Two-electron density-matrix bounds for singlet thioformaldehyde (H₂CS) with C–H at 2.2 Å, (12e, 10o)

The model geometry, chosen for the singlet, is planar C2v, with these bond lengths in Å: C–S 1.61; each C–H 1.10. Angle: H1–C–H2 115°. From there C–H1 and C–H2 are set to 2.2 Å, the pieces moving rigidly. H is the Coulomb Hamiltonian of 12 electrons in the 10 natural orbitals of a ¹A₁ CASSCF/def2-SVP solution, with 6 inner orbitals (4 a₁, 1 b₁, 1 b₂) kept full. This finite model is defined by its integrals in double precision, and its lower bounds say nothing about the continuum.

Orbitals (C2v labels; main atomic weights):
1 (a₁): on S; S 3s 86%
2 (a₁): σ(C–S); S 3p 50%, C 2s 40%
3 (b₂): mixed; S 3p 71%, C 2p 28%
4 (a₁): on C; C 2p 47%, C 2s 33%
5 (b₁): π(C–S); S 3p 68%, C 2p 31%
6 (b₂): σ(C–H); H 1s 89%
7 (a₁): σ*(C–H); H 1s 88%
8 (b₂): σ*(C–H); C 2p 65%, S 3p 24%
9 (b₁): π*(C–S); C 2p 67%, S 3p 32%
10 (a₁): σ*(C–S); S 3p 38%, C 2p 33%

The determinant Φ with occupations |2222220000⟩ lies at −435.9858 hartree. E is H's lowest singlet eigenvalue, in millihartree (mEh) from there, and −E will be called the correlation energy. How closely does each positivity condition bound E, and what does it forbid?

Energy bounds are rounded outwards (lower ones down, upper ones up). The gaps and percentages that follow come from the printed numbers, and are rounded down where marked ≥.

⟨H⟩ is linear in the one- and two-electron density matrices (the moments), so its minimum under conditions that every state obeys is a lower bound, here certified in interval arithmetic. The minimizing moments are called the optimum. With annihilators a, occupations n = a†a and their total N, ⟨B†B⟩ ≥ 0 for any linear combination B of monomials aa (D), a†a† (Q) or a†a (G). For aaa (T1) or a†aa (T2), the three-electron terms cancel in ⟨B†B + BB†⟩ ≥ 0. The moments are spin-invariant, and obey the sum rules ⟨X(N − 12)⟩ = ⟨XS_z⟩ = 0 for X = 1 or a†a. So the 12 electrons form 21 singlet and 45 triplet pairs, and the 8 holes 10 and 18. The 821 distinct moments fill blocks of these sizes.
operators | A₁ | A₂ | B₁ | B₂
D, Q, spin 0 | 24 | 6 | 10 | 15
D, Q, spin 1 | 14 | 6 | 10 | 15
G, spin 0 | 38 | 12 | 20 | 30
G, spin 1 | 38 | 12 | 20 | 30
T1, spin 1/2 | 105 | 60 | 70 | 95
T1, spin 3/2 | 30 | 30 | 26 | 34
T2, spin 1/2 | 320 | 180 | 212 | 288
T2, spin 3/2 | 135 | 90 | 96 | 129

H couples Φ by V = 196 mEh to a function with occupations |2222202000⟩ that lies Δ = 126 above it, so those two alone reach about Δ/2 − √(V² + Δ²/4) = −143. Full CI (3,644 ¹A₁ functions) gives a state Ψ with the leading weights |2222220000⟩ 0.561, |2222202000⟩ 0.307, |2221211100⟩ 0.035, |2212120110⟩ 0.012, |2222020020⟩ 0.011, |2202220200⟩ 0.0058 and occupations 1.996, 1.971, 1.943, 1.927, 1.924, 1.284, 0.722, 0.107, 0.090, 0.035. With such a weight, Φ may lie well above the Hartree–Fock determinant, which would make relative gaps look smaller. Ψ proves E ≤ −274.92 and is numerically exact, so a lower bound's gap to that is its own slack. Among cheaper upper bounds, CISD (104 functions) gives −223, CISDT (487 functions) gives −232 and CISDTQ (1,457 functions) gives −269.2.

In the ladder, Pauli caps each spin orbital at one electron. An eigenvalue is the least value of a condition's mean square over B with coefficients of norm 1, and the last column has those below −10⁻⁵ of the next two conditions, at each optimum.
conditions | E ≥ | gap | gap over −E | seconds | eigenvalues
D | −9764 | 9489.08 | 3452% | 0.3 | Q −4.7, G −28
D+Pauli | −6847 | 6572.08 | 2391% | 0.2 | Q −1.0, G −7.9
DQ | −1484 | 1209.08 | 440% | 0.3 | G −2.5, T1 −0.49
DG | −345.6 | 70.68 | 26% | 0.4 | Q −0.13, T1 −0.11
DQG | −309.0 | 34.08 | 12% | 0.4 | T1 −0.030, T2 −0.045
DQG+T1 | −293.16 | 18.24 | 6.6% | 1.1 | T2 −0.011
DQG+T2 | −277.57 | 2.65 | 0.96% | 8.5 | T1 −0.00056
DQG+T1+T2 | −277.47 | 2.55 | 0.93% | 10.0 | –

D alone lets orbital 1 [on S] hold 5.33 electrons, and Pauli closes 31% of the D gap.

The D+Pauli optimum violates Q, for example on orbitals 2 [σ(C–S)] and 3 [mixed]. For B = a†₂↑a†₃↑, B†B = (1−n₂↑)(1−n₃↑) = 1 − n₂↑ − n₃↑ + n₂↑n₃↑ has the mean 0.001 in Ψ, but −0.839 in that optimum. In all, Q closes 82% of the D+Pauli gap. Imposing this inequality alone gives E ≥ −6799, or 0.9% of the gain from Q. All of Q on these 2 orbitals gives E ≥ −6782, or 1.2% of that gain.

The DQ optimum violates G, for example on orbitals 5 [π(C–S)] and 9 [π*(C–S)]. For B = a†₅↑a₉↑, B†B = (1−n₅↑)n₉↑ = n₉↑ − n₅↑n₉↑ has the mean 0.036 in Ψ, but −0.637 in that optimum. In all, G closes 97% of the DQ gap. Imposing this inequality alone gives E ≥ −1478, or 0.5% of the gain from G. All of G on these 2 orbitals gives E ≥ −1475, or 0.8% of that gain.

The DG optimum violates Q, for example on orbitals 4 [on C], 6 [σ(C–H)] and 7 [σ*(C–H)]. Take B₁ = a†₇↑a†₇↓, B₂ = a†₆↑a†₆↓ and B₃ = a†₄↑a†₄↓.
rounded mean of | Ψ | DG
B₁†B₁ = (1−n₇↑)(1−n₇↓) = 1 − n₇↑ − n₇↓ + n₇↑n₇↓ | 0.616 | 0.631
B₂†B₂ = (1−n₆↑)(1−n₆↓) = 1 − n₆↑ − n₆↓ + n₆↑n₆↓ | 0.336 | 0.278
B₃†B₃ = (1−n₄↑)(1−n₄↓) = 1 − n₄↑ − n₄↓ + n₄↑n₄↓ | 0.009 | 0.004
B₁†B₂ = a₇↓a₇↑a†₆↑a†₆↓ = a†₆↑a†₆↓a₇↓a₇↑ | −0.453 | −0.414
B₁†B₃ = a₇↓a₇↑a†₄↑a†₄↓ = a†₄↑a†₄↓a₇↓a₇↑ | −0.016 | −0.099
B₂†B₃ = a₆↓a₆↑a†₄↑a†₄↓ = a†₄↑a†₄↓a₆↓a₆↑ | 0.012 | 0.008
For B = B₁ + B₂ + B₃, the last column gives ⟨B†B⟩ = 0.631 + 0.278 + 0.004 − 2×0.414 − 2×0.099 + 2×0.008 = −0.097, against 0.047 in Ψ. In all, Q closes 52% of the DG gap. Imposing this 3×3 block alone gives E ≥ −345.0, or 1.6% of the gain from Q. All of Q on these 3 orbitals gives E ≥ −344.7, or 2.5% of that gain.

The DQG optimum violates T1, for example on orbitals 4 [on C], 6 [σ(C–H)] and 7 [σ*(C–H)]. Take B₁ = a₆↓a₆↑a₄↑ and B₂ = a₇↓a₇↑a₄↑ (braces are anticommutators).
rounded mean of | Ψ | DQG
{B₁†, B₁} = n₄↑n₆↑n₆↓ + (1−n₄↑)(1−n₆↑)(1−n₆↓) = 1 − n₄↑ − n₆↑ − n₆↓ + n₄↑n₆↑ + n₄↑n₆↓ + n₆↑n₆↓ | 0.615 | 0.634
{B₂†, B₂} = n₄↑n₇↑n₇↓ + (1−n₄↑)(1−n₇↑)(1−n₇↓) | 0.341 | 0.249
{B₁†, B₂} = [n₄↑ + (1−n₄↑)]a†₆↑a†₆↓a₇↓a₇↑ = a†₆↑a†₆↓a₇↓a₇↑ | −0.453 | −0.409
In the last column the cross term's size exceeds the Cauchy–Schwarz limit √(0.634×0.249) = 0.397. For B = 2B₁ + 3B₂, ⟨B†B + BB†⟩ = 4×0.634 + 9×0.249 − 12×0.409 = −0.131, against 0.093 in Ψ. In all, T1 closes 46% of the DQG gap. Imposing this 2×2 block alone gives E ≥ −308.6, or 2.5% of the gain from T1. All of T1 on these 3 orbitals gives E ≥ −308.5, or 3.2% of that gain.

The DQG optimum violates T2, for example on orbitals 3 [mixed] and 7, 8 [σ*(C–H)]. For B = a†₇↓a₈↑a₃↑, {B†, B} = n₃↑(1−n₇↓)n₈↑ + (1−n₃↑)n₇↓(1−n₈↑) = n₇↓ − n₃↑n₇↓ + n₃↑n₈↑ − n₇↓n₈↑ has the mean 0.011 in Ψ, but −0.014 in that optimum. In all, T2 closes 92% of the DQG gap. Imposing this inequality alone gives E ≥ −308.8, or 0.6% of the gain from T2. All of T2 on these 3 orbitals gives E ≥ −308.7, or 1.0% of that gain.

The DQG+T1 optimum violates T2, for example on orbitals 2 [σ(C–S)], 4 [on C] and 10 [σ*(C–S)]. Take B₁ = a†₄↓a₁₀↑a₂↑ and B₂ = a†₂↓a₁₀↑a₂↑.
rounded mean of | Ψ | DQG+T1
{B₁†, B₁} = n₂↑(1−n₄↓)n₁₀↑ + (1−n₂↑)n₄↓(1−n₁₀↑) = n₄↓ − n₂↑n₄↓ + n₂↑n₁₀↑ − n₄↓n₁₀↑ | 0.0057 | 0.0044
{B₂†, B₂} = n₂↑(1−n₂↓)n₁₀↑ + (1−n₂↑)n₂↓(1−n₁₀↑) | 0.0039 | 0.0009
{B₁†, B₂} = −[n₂↑n₁₀↑ − (1−n₂↑)(1−n₁₀↑)]a†₂↓a₄↓ = (1 − n₂↑ − n₁₀↑)a†₂↓a₄↓ | −0.0028 | −0.0048
In the last column the cross term's size exceeds the Cauchy–Schwarz limit √(0.0044×0.0009) = 0.0020. For B = B₁ + B₂, ⟨B†B + BB†⟩ = 0.0044 + 0.0009 − 2×0.0048 = −0.0043, against 0.0040 in Ψ. In all, T2 closes 86% of the DQG+T1 gap. Imposing this 2×2 block alone gives E ≥ −292.90, or 1.7% of the gain from T2. All of T2 on these 3 orbitals gives E ≥ −292.56, or 3.8% of that gain.

The optima's moments, here and above, are uncertified. In this selection, n with no arrow counts both spins, and S is an orbital's spin.
rounded mean of | Ψ | DQG+T1+T2 | DQG+T1 | DQG | DQ
n₁ | 1.996 | 1.996 | 1.993 | 1.993 | 1.908
n₂ | 1.971 | 1.970 | 1.967 | 1.955 | 1.296
n₃ | 1.943 | 1.938 | 1.925 | 1.920 | 1.293
n₄ | 1.927 | 1.922 | 1.900 | 1.878 | 1.107
n₅ | 1.924 | 1.919 | 1.908 | 1.894 | 1.227
n₆ | 1.284 | 1.290 | 1.311 | 1.362 | 1.253
n₇ | 0.722 | 0.718 | 0.700 | 0.656 | 1.126
n₈ | 0.107 | 0.115 | 0.129 | 0.149 | 0.989
n₉ | 0.090 | 0.098 | 0.127 | 0.150 | 1.045
n₁₀ | 0.035 | 0.036 | 0.041 | 0.043 | 0.757
a†₇↑a†₇↓a₆↓a₆↑ | −0.453 | −0.447 | −0.432 | −0.409 | 0.028
a†₉↑a†₉↓a₅↓a₅↑ | −0.128 | −0.130 | −0.145 | −0.144 | −0.091
a†₈↑a†₈↓a₃↓a₃↑ | −0.092 | −0.094 | −0.105 | −0.109 | −0.051
S₅·S₉ | −0.022 | −0.021 | −0.021 | −0.016 | 0.748
S₆·S₈ | −0.021 | −0.023 | −0.025 | −0.033 | −0.063

So −277.47 ≤ E ≤ −274.92. CISD provably holds at least 223/309.0 ≥ 72.1% of the correlation energy by DQG, and 223/277.47 ≥ 80.3% by DQG+T1+T2.